Ground-space overlaps and the gap of a 5-state chain with a matrix-product ground state

On an infinite chain with the states |0⟩, |1⟩, |2⟩, |3⟩, |4⟩, Ω has amplitudes ⋯A(s₁)A(s₂)⋯, where
A(0) = [[0,1,0], [0,0,1], [0,0,0]]
A(1) = [[0,1,0], [1,0,0], [0,0,0]]
A(2) = [[0,0,0], [0,2,0], [1,0,1]]
A(3) = [[0,0,1], [0,0,0], [1,0,0]]
A(4) = [[2,0,0], [0,0,0], [0,0,1]]
In H = Σhᵢ, each h projects 2 adjacent sites on the kernel of their density matrix in Ω. Bound the bulk gap Δ.

All bounds are rounded outwards (lower ones down, upper ones up). Percentages come from the printed bounds.

The entries of A(s₁)A(s₂) give the 2-site states that occur in Ω:
(1,1): |01⟩ + |11⟩ + |32⟩ + |33⟩ + 4|44⟩
(1,2): 2|02⟩ + 2|12⟩ + 2|40⟩ + 2|41⟩
(1,3): |00⟩ + |10⟩ + |32⟩ + |34⟩ + 2|43⟩
(2,1): |02⟩ + |03⟩ + 2|14⟩ + 2|21⟩
(2,2): |10⟩ + |11⟩ + 4|22⟩
(2,3): |02⟩ + |04⟩ + |13⟩ + 2|20⟩
(3,1): |22⟩ + |23⟩ + 2|24⟩ + 2|34⟩ + |42⟩ + |43⟩
(3,2): |20⟩ + |21⟩ + |30⟩ + |31⟩
(3,3): |22⟩ + |23⟩ + |24⟩ + |33⟩ + |42⟩ + |44⟩
They span 9 of 25 dimensions. Products of length 2 span all 3×3 matrices and 3 sites have exactly 9 zero-energy states. So on any longer stretch those differ only by their end indices, and Ω is the infinite chain's only one.

Lower bounds. Let εₘ be the least nonzero level of m consecutive terms with open ends. Terms more than 1 apart commute, so their products are ≥ 0, and ‖h‖ ≤ 1. Squaring the block and adding its translates, as Knabe did, then gives Δ ≥ (mεₘ − 1)/(m − 1), which no length below makes positive. A semidefinite program also looks for a γ for which H² − γH splits into positive m-term pieces and positive distant products, so Δ ≥ γ.
m | largest matrix | εₘ ≥ | unknowns in the program | γ | seconds
2 | 63 | 0.0796 | 72 | fails (≈ −0.53) | 0.09
3 | 313 | 0.0772 | – | not run | 0.1

The transfer map E(X) = ΣA(s)XA(s)ᵀ is [[4,0,2,0,1], [0,2,0,1,0], [1,0,4,0,1], [0,1,0,2,0], [2,1,0,1,2]] on X₁₁,X₁₃,X₂₂,X₃₁,X₃₃ and [[0,1,1,0], [1,0,0,1], [0,2,2,0], [2,0,0,2]] on X₁₂,X₂₁,X₂₃,X₃₂. From x²(x − 1)²(x − 2)²(x − 3)²(x − 6) = 0 its top eigenvalue is λ = 6, with left eigenvector L = [[6,0,1], [0,6,0], [1,0,3]] and right R = diag(4, 3, 2). The next in modulus is 3, so the correlation length is 1.44.

Inner products of n-site ground states are entries of Eⁿ, here block by block:
E²: [[20,1,16,1,8], [0,5,0,4,0], [10,1,18,1,7], [0,4,0,5,0], [12,5,4,5,6]]; [[1,2,2,1], [2,1,1,2], [2,4,4,2], [4,2,2,4]]
E³: [[112,11,104,11,52], [0,14,0,13,0], [72,10,92,10,42], [0,13,0,14,0], [64,21,40,21,28]]; [[4,5,5,4], [5,4,4,5], [8,10,10,8], [10,8,8,10]]
They fix δ = ‖G_XY G_YZ − G_XYZ‖, where G projects on the zero-energy states of adjacent stretches X, Y, Z. Following Fannes, Nachtergaele and Werner, cover the chain by blocks XY of m terms, s = |X| = |Z| sites apart. Each is at least εₘ(1 − G), and those projectors add up to an operator with gap at least 1 − 2δ. Averaging over the s placements gives Δ ≥ (s/m)εₘ(1 − 2δ):
2+1+2 sites: δ ≤ 0.815, no bound
2+2+2 sites: δ ≤ 0.476, Δ ≥ (2/3)·0.0772·0.048 ≥ 0.00247
Nachtergaele's martingale method instead sorts an excitation by the leftmost site Z at which it leaves the ground space. If YZ has n sites and m terms, X is infinite and δ√n < 1, then Δ ≥ εₘ(1 − δ√n)²/m:
∞+2+1 sites: δ ≤ 0.38, δ√3 ≤ 0.659, Δ ≥ 0.0796·0.341²/2 ≥ 0.00462
∞+3+1 sites: δ ≤ 0.2, δ√4 ≤ 0.4, Δ ≥ 0.0772·0.6²/3 ≥ 0.00926

One site has density matrix [[15,9,0,0,0], [9,21,0,0,0], [0,0,45,7,7], [0,0,7,12,5], [0,0,7,5,51]]/144. A single mode Σₓe^(ikx)(Oₓ − ⟨O⟩)Ω is orthogonal to Ω, so Δ is at most its energy f/S, where f and S are the Fourier sums over all x of ⟨O₀†HOₓ⟩ and of the connected Cₓ = ⟨O₀†Oₓ⟩. Cₓ and S come from unrounded values. The 9 best distinct bounds from the |s⟩⟨t|, with k the best multiple of π/2 or π/3 for each O:
O | ⟨O⟩ | C₀, C₁, C₂ | f | k | S | Δ ≤
|2⟩⟨0| | 0 | 5/48, 5/288, 31/5184 | 0.0802 − 0.00221 cos k | 0 | 367/2160 | 0.460
|2⟩⟨1| | 0 | 7/48, 1/288, 11/1296 | 0.11879 − 0.0070399 cos k | 0 | 133/720 | 0.605
|2⟩⟨2| | 5/16 | 55/256, 61/768, 91/2304 | 0.163 + 0.0103 cos k | 0 | 131/256 | 0.339
|2⟩⟨4| | 7/144 | 0.352, 0.0150, 53/6912 | 0.423 − 0.104 cos k | 0 | 0.412 | 0.775
|3⟩⟨4| | 5/144 | 0.353, 0.0266, 0.0189 | 0.347 − 0.0684 cos k | 0 | 0.486 | 0.574
|4⟩⟨1| | 0 | 7/48, 0, 1/108 | 0.1352 + 0.0003654 cos k | 0 | 229/1296 | 0.768
|4⟩⟨2| | 7/144 | 0.310, 0.0150, 53/6912 | 0.391 − 0.0720 cos k | 0 | 0.371 | 0.860
|4⟩⟨3| | 5/144 | 0.0821, 0.0266, 0.0189 | 0.0654 + 0.000969 cos k | 0 | 0.215 | 0.309
|4⟩⟨4| | 17/48 | 527/2304, 77/768, 29/768 | 0.1976 + 0.06511 cos k | 0 | 0.5490 | 0.479
Optimizing a plane wave of one tensor that replaces the A's on 1, 2, 3 sites (36, 180, 900 parameters, 8 s) gives Δ ≤ 0.0898, 0.0773, 0.0761 at k = 0.

So 0.00926 ≤ Δ ≤ 0.0761, a width of 88% of the upper bound. Overlapping blocks reach 3.2% of the upper bound, and the martingale method 12%.